Building the Kantorovich potential of four electrons on 8 sites of a square lattice

A finite lattice model has four electrons, at most one per site. The sites are A (3,0), B (0,1), C (1,1), D (2,1), E (3,1), F (0,2), G (1,2), H (2,2):

        A
  B C D E
  F G H

The Coulomb pair energy 60/r is rounded to w = 60, 42, 30, 27, 21, 20, 19, 17 at squared distances r² = 1, 2, 4, 5, 8, 9, 10, 13. The mean occupations are ρ = A 0.4, B 0.4, C 0.2, D 0.7, E 0.8, F 0.9, G 0.4, H 0.2. A plan is a mixture of configurations (lists of occupied sites) with these means, and V is the least mean repulsion of any plan. No quantum state with these occupations has less.

The pair energies are
   B  C  D  E  F  G  H
A 19 27 42 60 17 21 27
B    60 30 20 60 42 27
C       60 30 42 60 42
D          60 27 42 60
E             19 27 42
F                60 30
G                   60

Given any potential u on the sites, call a configuration's repulsion minus its sum of u its net energy. If c is the lowest of the 70 net energies, averaging gives V ≥ c + Σ u_i ρ_i. Start from the Hartree potential Σ_{j≠i} w_ij ρ_j, rounded: u = A 120, B 133, C 171, D 142, E 116, F 103, G 154, H 157. The lowest is ABCH, with c = 202 − 120 − 133 − 171 − 157 = −379, so V ≥ −379 + 513.3 = 134.3.

If every lowest configuration has at most k electrons in a set S, but ρ(S) > k, raising u on S by δ gains δ(ρ(S) − k), until a fuller configuration ties. Each step scans many sets for an S with a large gain. It lists the configurations that are lowest, then one that ties with them soonest and its present net energy.
1. S = BDEF has ρ = 2.8 but gets 1 from ABCH. BCEH has 2 there, at 221 − 133 − 171 − 116 − 157 = −356, so δ = 23. Now u = (120, 156, 171, 165, 139, 126, 154, 157), c = −402, V ≥ 175.7.
2. S = AEF has ρ = 2.1 but gets 1 from ABCH, BCEH. ACFH has 2 there, at 185 − 120 − 171 − 126 − 157 = −389, so δ = 13. Now u = (133, 156, 171, 165, 152, 139, 154, 157), c = −415, V ≥ 190.
3. S = ADEF has ρ = 2.8 but gets at most 2 from ABCH, ACFH, BCEH. ACEF has 3 there, at 195 − 133 − 171 − 152 − 139 = −400, so δ = 15. Now u = (148, 156, 171, 180, 167, 154, 154, 157), c = −445, V ≥ 202.
4. S = FG has ρ = 1.3 but gets 1 from ACEF, ACFH. ADFG has 2 there, at 209 − 148 − 180 − 154 − 154 = −427, so δ = 18. Now u = (148, 156, 171, 180, 167, 172, 172, 157), c = −463, V ≥ 207.4.
5. S = DE has ρ = 1.5 but gets at most 1 from ACEF, ACFH, ADFG. BDEF has 2 there, at 216 − 156 − 180 − 167 − 172 = −459, so δ = 4. Now u = (148, 156, 171, 184, 171, 172, 172, 157), c = −467, V ≥ 209.4.
6. S = ADEH has ρ = 2.1 but gets 2 from ACEF, ADFG, BDEF. ADFH has 3 there, at 203 − 148 − 184 − 172 − 157 = −458, so δ = 9. Now u = (157, 156, 171, 193, 180, 172, 172, 166), c = −485, V ≥ 210.3.
7. S = EG has ρ = 1.2 but gets at most 1 from ACEF, ADFG, ADFH, BDEF. DEFG has 2 there, at 235 − 193 − 180 − 172 − 172 = −482, so δ = 3. Now u = (157, 156, 171, 193, 183, 172, 175, 166), c = −488, V ≥ 210.9.
8. S = ABEFGH has ρ = 3.1 but gets 3 from ACEF, ADFG, BDEF, DEFG. AEFG has 4 there, at 204 − 157 − 183 − 172 − 175 = −483, so δ = 5. Now u = (162, 161, 171, 193, 188, 177, 180, 171), c = −503, V ≥ 211.4.
9. S = BCGH has ρ = 1.2 but gets 1 from ACEF, ADFG, AEFG, AEFH, BDEF, DEFG. ABEG has 2 there, at 189 − 162 − 161 − 188 − 180 = −502, so δ = 1. Now u = (162, 162, 172, 193, 188, 177, 181, 172), c = −504, V ≥ 211.6.

No set is short now, yet the lowest configurations still can't be mixed into ρ. Maximizing over all potentials at once, a linear program, gives u = (162, 161, 172, 194, 188, 175, 180, 172), c = −502 and V ≥ 211.7. Its lowest configurations do yield a plan, which attains that bound:
probability | configuration | repulsion | sum of u
0.3 | BDEF | 30 + 20 + 60 + 60 + 27 + 19 = 216 | 718
0.2 | ADFG | 42 + 17 + 21 + 27 + 42 + 60 = 209 | 711
0.1 | ACEF | 27 + 60 + 17 + 30 + 42 + 19 = 195 | 697
0.1 | AEFH | 60 + 17 + 27 + 19 + 42 + 30 = 195 | 697
0.1 | BDEG | 30 + 20 + 42 + 60 + 42 + 27 = 221 | 723
0.1 | CEFH | 30 + 42 + 42 + 19 + 42 + 30 = 205 | 707
0.1 | DEFG | 60 + 27 + 42 + 19 + 27 + 60 = 235 | 737
Hence V = 0.3·216 + 0.2·209 + 0.1·195 + 0.1·195 + 0.1·221 + 0.1·205 + 0.1·235 = 211.7, which is 45.03 below the mean field, Σ_{i<j} w_ij ρ_i ρ_j = 256.73. Relative to that 45.03, the gap was 172% initially, 48% after step 2, 5.1% after step 5, 1.8% after step 7 and 0.22% after step 9.

A state with this density exceeds V by its mean net energy above c. The next configurations are ABDG (1 above), AEFG (1 above), ADFH (2 above), BEFH (4 above), ABDF (5 above) and ACFH (6 above). So any state with this density, quantum or classical, whose repulsion is at most 211.8 has at least 90% of its probability on the eight lowest ones.